Free energy of the three-state Potts model with couplings of both signs in a field on the square lattice with second neighbours

The infinite square lattice with second neighbours has a site at each integer (x,y). Sites that differ by (1,0) or (0,1) share a bond of type 1, and those that differ by (1,−1) or (1,1) share a bond of type 2. Each site has a colour a, b or c. δᵢⱼ is 1 for equal colours, uᵢ is 1 for colour a, and both are otherwise 0. The Boltzmann weight has a factor (1/3)^δᵢⱼ for each bond of type 1, 2^δᵢⱼ for each bond of type 2 and (4/3)^uᵢ for each site. Bound κ = lim Z^(1/N), where Z sums these weights on a rectangle of N sites with free boundaries. The free energy per site is −kT ln κ.

Bounds are rounded outwards (lower ones down, upper ones up), and the gaps between them come from the printed numbers.

Let λₙ and μₙ be the growth factors of Z per row on an open strip and on a cylinder, with rows of n sites. Building Z column by column instead uses a matrix S that is symmetric, because the weights are mirror symmetric. Rayleigh's principle for S, with half of a strip as trial vector, gives κ^(n−m) ≥ λₙ/λₘ for odd m < n, and tr Sⁿ gives κⁿ ≤ μₙ for even n (Calkin–Wilf).

Each growth factor is the top eigenvalue of a transfer matrix T. Rows equivalent under spatial symmetry or exchanging b with c form one class. Entry (i, j) sums the weights of all rows of class j that can follow one of class i.

Strip of 1, on a, b: 9T = [4 18; 12 12], so λ₁ = (8 + 2√58)/9 ≈ 2.5813.
Strip of 2, on aa, ab, bb, bc: 243T = [64 864 162 486; 96 2088 135 567; 144 1080 117 324; 144 1512 108 999] maps (19, 36, 20, 34) to (52084, 98970, 54972, 93294), so 52084/19 ≤ 243λ₂ ≤ 98970/36. Numerically, λ₂ ≈ 11.308.
Cylinder of 2, joined both ways round, on aa, ab, bb, bc: 729T = [256 5184 162 1458; 192 19872 189 3159; 144 4536 225 1944; 144 8424 216 11745] maps (2, 7, 2, 6) to (45872, 158820, 44154, 130158), so 130158/6 ≤ 729μ₂ ≤ 45872/2. Numerically, μ₂ ≈ 30.845.
Cylinder of 3, on aaa, aab, abb, abc, bbb, bbc: 19683T = [4096 124416 69984 209952 1458 39366; 3072 193536 194400 501552 1701 63423; 2304 259200 132516 501552 2025 72900; 2304 222912 167184 525852 1944 125388; 1728 81648 72900 209952 2457 61236; 1728 112752 97200 501552 2268 181764] maps (21, 45, 46, 49, 20, 42) to (20874180, 44989866, 45486468, 48841812, 19972548, 41836824), so 45486468/46 ≤ 19683μ₃ ≤ 44989866/45. Numerically, μ₃ ≈ 50.605.

Each eigenvalue lies between a Rayleigh quotient and the largest ratio (Tv)ᵢ/vᵢ of a positive vector (Collatz–Wielandt), and what follows uses those enclosures unrounded, or the exact values. The table takes the best m, and gives the least gap so far in ln κ over the estimated entropy, Δ ≈ 0.34 per site.
n | m | κ ≥ | κ ≤ | gap/Δ | time
2 | 1 | 4.3805 | 5.5539 | 70% | <0.01 s
3 | 1 | 4.5474 | – | 59% | <0.01 s
4 | 3 | 4.8547 | 5.1266 | 16% | <0.01 s
5 | 3 | 4.8914 | – | 14% | <0.01 s
6 | 5 | 4.9732 | 5.0652 | 5.4% | 0.01 s
7 | 5 | 4.9869 | – | 4.6% | <0.01 s
8 | 7 | 5.0169 | 5.0492 | 1.9% | 0.08 s
9 | 7 | 5.0216 | – | 1.6% | 0.1 s
10 | 9 | 5.0318 | 5.0436 | 0.69% | 1 s
11 | 9 | 5.0333 | – | 0.60% | 2 s
12 | 11 | 5.0366 | 5.0413 | 0.27% | 15 s

Parity matters here: μ₃^(1/3) = 3.699 is below κ.

Altogether 1.61673 ≤ ln κ ≤ 1.61767. With all weights raised to the powers 1 ∓ 0.1, μ₁₂ gives κ ≤ 4.4524 and κ ≤ 5.7402. As ln κ is convex in that power, chords to κ ≥ 5.0366 bound its slope, the mean log weight per site: 1.232 ≤ ⟨ln w⟩ ≤ 1.308. So the entropy has 0.308 ≤ ln κ − ⟨ln w⟩ ≤ 0.386.